TM gap above band 9 of a hexagonal photonic crystal of round rods, with plane group p3

Light in the plane of an infinite crystal obeys −∇²E = (2πν)² εE, for the field perpendicular to the plane, where ν is 1 over the vacuum wavelength. The cell is spanned by two unit vectors 120° apart. With centres in fractional coordinates, ε = 9 in discs of radius 0.14 centred at (0.05, 0.4), (0.35, 0.95) and (0.6, 0.65); and ε = 1 elsewhere. Bound max ν₉(k) and min ν₁₀(k) over the Brillouin zone.

Bounds, including that on |k|, are rounded outwards (lower ones down, upper ones up). So are the percentages that bound gap/midgap, which come from the printed bounds on ν.

Wave vectors are listed in the reciprocal basis, so exp(2πi G·r) is periodic for integers G = (h, j), and |G|² = (4/3)[h² + hj + j²]. The discs fill f = 3×π×0.14²/(√3/2) ≈ 0.2133 of the cell. So ε has mean 2.706 and Fourier coefficients 8 × f F S, where F = 2J₁(x)/x at x = 2π|G| × radius, and S is the mean of exp(−2πi G·r) over the centres. These are the first few, with each entry calculated from unrounded values:

G | G² | x | F | S | coefficient
(1, 0) | 4/3 | 1.02 | 0.876 | −0.149 − 0.177i | −0.222 − 0.264i
(1, 1) | 4 | 1.76 | 0.660 | −0.420 − 0.753i | −0.473 − 0.848i
(2, 0) | 16/3 | 2.03 | 0.566 | 0.270 − 0.196i | 0.260 − 0.189i
(1, 2) | 28/3 | 2.69 | 0.332 | 0.466 + 0.132i | 0.263 + 0.075i
(2, 1) | 28/3 | 2.69 | 0.332 | −0.333 + 0.539i | −0.189 + 0.305i
(3, 0) | 12 | 3.05 | 0.211 | 0.616 − 0.056i | 0.222 − 0.020i
(2, 2) | 16 | 3.52 | 0.074 | −0.333 + 0.392i | −0.042 + 0.049i

Write [g] for a function's matrix in the kept plane waves. Ritz's method, with [ε], gives upper bounds. By Cauchy–Schwarz, multiplication by a positive g is at least the operator that is [1/g]⁻¹ on those waves and 0 on the rest. Apply that to g = c − ε, with a constant c > 9. The omitted waves then decouple and see ε = c. So replacing [ε] by c − [1/g]⁻¹ gives lower bounds, so long as each omitted wave has |k + G|² ≥ cν².

Symmetry and time reversal leave 1/6 of the zone, a triangle with corners Γ = (0, 0), K′ = (2/3, −1/3) and K = (1/3, 1/3). There |k| ≤ 0.6667, so c = (least omitted |G| − 0.6667)²/1.27², rounded down, serves up to ν = 1.27. Where a coarse search puts the edges:

waves | next G² | c | ν₉ at Γ | ν₁₀ at Γ | time
13 | 16/3 | 1.67 | ≤ 1.170, no lower bound | ≤ 1.170, no lower bound | 2 ms
43 | 52/3 | 7.58 | ≤ 1.001, no lower bound | ≤ 1.079, no lower bound | 3 ms
121 | 48 | 24.3 | [0.945, 0.963] | [1.0618, 1.0662] | 36 ms
349 | 388/3 | 71 | [0.9580, 0.9609] | [1.06486, 1.06553] | 0.9 s

With 349 waves, the symmetry points and corners have:

k | vacuum ν² | ν₉ | ν₁₀
Γ | 0, 4/3 (×6), 4 (×6) | [0.958, 0.961] | [1.064, 1.066]
M = (1/2, 0) | 1/3 (×2), 1 (×2), 7/3 (×4), 3 (×2) | [0.940, 0.943] | [1.180, 1.182]
K′ | 4/9 (×3), 16/9 (×3), 28/9 (×6) | [0.938, 0.942] | [1.192, 1.195]

The quadratic form is convex in k. So on a triangle, the top Ritz value in the centre's nine lowest states is greatest at a corner, and bounds ν₉ from above. Five triangles give ν₉ ≤ 0.9873:

corners | its ν there
Γ, (1/3, −1/6), (1/6, 1/6) | 0.9821, 0.9672, 0.9670
(1/6, 1/6), (1/3, −1/6), (1/3, 1/12) | 0.9653, 0.9745, 0.9489
(1/6, 1/6), (1/3, 1/12), K | 0.9577, 0.9517, 0.9592
(1/3, −1/6), (1/2, 0), K | 0.9873, 0.9481, 0.9750
(1/3, −1/6), K′, (1/2, 0) | 0.9627, 0.9565, 0.9548

For ν₁₀, take the lower-bound form, replace it by its tangent in k at the centre, and add a large penalty, of rank nine, on its own nine lowest states there. The least eigenvalue is then at most ν₁₀², and concave in k, so it's least at a corner. Five triangles give ν₁₀ ≥ 1.0568:

corners | its ν there
Γ, (1/6, −1/12), (1/12, 1/12) | 1.0568, 1.0796, 1.0796
(1/12, 1/12), (1/6, −1/12), (1/6, 1/6) | 1.0846, 1.0711, 1.1201
(1/6, −1/12), (1/3, −1/6), (1/6, 1/6) | 1.0799, 1.1174, 1.1057
(1/6, 1/6), (1/3, −1/6), K | 1.1230, 1.0839, 1.1563
(1/3, −1/6), K′, K | 1.1084, 1.1543, 1.1225

Now bisect the worst cell repeatedly, each half keeping its parent's bound if that is better.

triangles | max ν₉ ≤ | min ν₁₀ ≥ | gap/midgap ≥ | time
1 + 1 | 1.0038 | 1.0015 | not proved | 0.4 s
5 + 5 | 0.9873 | 1.0568 | 6.8% | 2.2 s
20 + 20 | 0.9648 | 1.0648 | 9.8% | 7.7 s
80 + 20 | 0.9609 | 1.0648 | 10.2% | 13 s

So 0.9609 < ν < 1.0648 has no TM mode. Conversely ν₉ ≥ 0.9580 at Γ and ν₁₀ ≤ 1.06553 there too, which encloses both edges and limits the ratio to 10.7%. Before rounding, the cutoff's uncertainty in those two levels makes up nearly all of the enclosures' combined width. Those two Ritz states hold 92% and 53% of their electric energy where ε = 9.

With 151 waves and other sizes:

radius | max ν₉ | min ν₁₀
0.125 | [1.019, 1.048] | [1.075, 1.083]
0.135 | [0.964, 0.989] | [1.065, 1.072]
0.145 | [0.918, 0.939] | [1.053, 1.061]
0.155 | [0.879, 0.895] | [1.038, 1.048]

Raising ε anywhere lowers every frequency, so 0.989 < ν < 1.053 stays free of TM modes even if each radius errs independently by up to 0.005.